Be³⁺ in a harmonic well and in an electric field of 0.3, m = 2: finding a lower bound with a short, complete proof

An electron moves at distance r from a nucleus of charge 4 fixed at the origin. A harmonic trap centred on the origin has frequency 0.5 along z and 0 across. An electric field of 0.3 is parallel to z. E is the lowest level with angular momentum 2 about the z axis. In atomic units
  H = −∇²/2 + V, with V = −4/r + 3z/10 + z²/8.
A large variational calculation gives a computed E, which guides the searches but is not used in the proofs. The task is to prove a lower bound without a basis set, and to find an upper bound.

The configurations are |z| ≤ r. The lowest state is unique and has no nodes beyond those that its symmetry forces, so it is χ times a function of r and z, where χ = (x + iy)². As ∇²χ = 0, ∇²(χf) = χΔf, where Δf = ∇²f + 2∇χ·∇f/χ. Then
  |∇r|² = 1, |∇z|² = 1, ∇r·∇z = z/r, Δr = 6/r, Δz = 0.

The local energy of φ = χ exp(−S) is
  W = Hφ/φ = V + ΔS/2 − |∇S|²/2.
For any state ψ of this form, integration by parts gives ⟨ψ|H − W|ψ⟩ = ∫|∇ψ − ψ∇φ/φ|²/2 ≥ 0, so E ≥ inf W (Barta's inequality). Here S must be finite inside the region. It may have cusps, but no kink across a surface, which would add a delta function to W. To be checked by hand, the proof must be short, so allow at most 20 terms in the numerator of W minus a constant, as one fraction in r and z. Limits are for ε → 0⁺. Proved bounds are rounded outwards.

A beam search adds simple terms to S one at a time, within that limit, with constants sized from the variational calculation. At each step it keeps up to three forms of S, judged by their gap to the computed E and the length of the numerator, and in all it tries about 60. The steps below retrace the start of the winning form, and show in hindsight that all but the last fall short of the final bound. Each new term is compared with others that are picked afterwards, from those that do clearly worse, or from the best few of those that are too long for the search.

Start with S = αr + βz, for which
  W = (3α − 4)/r − α²/2 − β²/2 − αβz/r + 3z/10 + z²/8.
A search over simple configurations finds a few that bound inf W from above.
  At r = ε, z = ε (at the origin, along +z), εW tends to C₁ = 3α − 4, which must not be negative.
  At r = 1/ε + 1, z = −1 (far away, at 90° to +z), W tends to W₁ = −α²/2 − β²/2 − 7/40.
So inf W ≤ W₁ + C₁/2 = −α²/2 − β²/2 + 3α/2 − 87/40 = −21/20 − (2α − 3)²/8 − β²/2. Whatever the coefficients, that is at most −1.05.

Some candidates for a term γf, with all the coefficients optimized (computed):
  f | terms in the numerator | best γ | inf W
  ln(1 + r + z) | 16 | 0.18 | −1.017
  r² | 7 | no gain (meaning under about 1% of what is left to gain)
  z² | 6 | 0.066 | −1.012
  z³/(5 + r) | 27 | no gain
  rz | 8 | no gain
  z²/(5 + r) | 23 | no gain
Another candidate within the limit, r²/(1 + r), does better at this step. But the winning form has f = z², for which Δf = 2, so that S = αr + βz + γz².
The winning form has one more term, ln(1 + r), which raises inf W to about −0.955 (computed). But no short proof is found beyond this step, so stop here.
This step's optimum has α ≈ 1.34, β ≈ 0.199 and γ ≈ 0.0663. To leave room to round the coefficients, aim for E ≥ −1.03.

Round the coefficients to fractions one at a time, optimizing the rest again. Repeat with larger denominators, and keep the shortest proof found. With S = 67r/50 + 9z/50 + 3z²/50,
  ∂S/∂r = 67/50
  ∂S/∂z = 9/50 + 3z/25
  ΔS = 201/(25r) + 3/25
Multiply W + 1.03 by D = 5000r, which is positive, one part at a time:
  D(V + 1.03) = −20000 + 5150r + 1500rz + 625rz²
  DΔS/2 = 20100 + 300r
  D|∇S|²/2 = 4489r + 402z(3 + 2z) + 9r(3 + 2z)²
    = 4570r + 1206z + 108rz + 804z² + 36rz²
  N = D(W + 1.03) = 100 + 880r − 1206z + 1392rz − 804z² + 589rz²
First put r = v + w and z = v, with v ≥ 0 and w ≥ 0. Then
  N = 100 − 326v + 880w + 588v² + 1392vw + 589v³ + 589v²w
Rounding each coefficient down gives N ≥ 100Q, where
  Q = 1 − 4v + 8w + 5v² + 10vw + 5v³ + 5v²w = (2 − 5v)²/5 + 1/5 + 8w + 10vw + 5v³ + 5v²w
For the remaining configurations put r = v + w and z = −v, with v ≥ 0 and w ≥ 0. Then
  N = 100 + 2086v + 880w − 2196v² − 1392vw + 589v³ + 589v²w
Rounding each coefficient down gives N ≥ Q, where
  Q = 100 + 2080v + 880w − 2200v² − 1400vw + 589v³ + 589v²w = 20(1 + 25v)(2 − v)² + (11v + 70w)(5 − 4v)²/2 + 20 + 45v/2 + 5w + v³ + 29v²w
In the final forms, every term is a product of squares and of factors that are nonnegative in the allowed ranges, so W ≥ −1.03 everywhere, and E ≥ −1.03.

For an upper bound, try ψ = χP exp(−S), with S = αr and P a polynomial. With the parameters optimized (computed), a constant polynomial gives −0.764.
For one more term in it, eight candidates are tried. The best, and a few of those that do clearly worse, would give:
  z: −0.859
  rz: −0.839
  r³: −0.767
Keep z.

Take S = 7r/5 and P = 3 − z. By the variational principle E ≤ ⟨WP² + |∇P|²/2⟩/⟨P²⟩, where ⟨X⟩ is the mean of X with weight |χ|² exp(−2S). Here
  W = V + ΔS/2 − |∇S|²/2 = 1/(5r) − 49/50 + 3z/10 + z²/8
  P² = 9 − 6z + z²
  |∇P|²/2 = 1/2
Averaged over directions with weight |χ|², z → 0, z² → r²/7, z³ → 0 and z⁴ → r⁴/21. The radial integral has the weight r⁶, with r from 0 to ∞. Every integrand is then a polynomial times an exponential, and ∫rⁿ exp(−kr) = n!/kⁿ⁺¹. This gives ⟨1/r⟩ = 7/15, ⟨z/r⟩ = 0, ⟨z²/r⟩ = 5/14, ⟨z⟩ = 0, ⟨z²⟩ = 50/49, ⟨z³⟩ = 0 and ⟨z⁴⟩ ≈ 3.905.
With the exact means, ⟨P²⟩ = 491/49 and ⟨WP² + |∇P|²/2⟩ ≈ −8.609, which proves E ≤ −0.859.

Together, −1.03 ≤ E ≤ −0.859, a window of 0.171.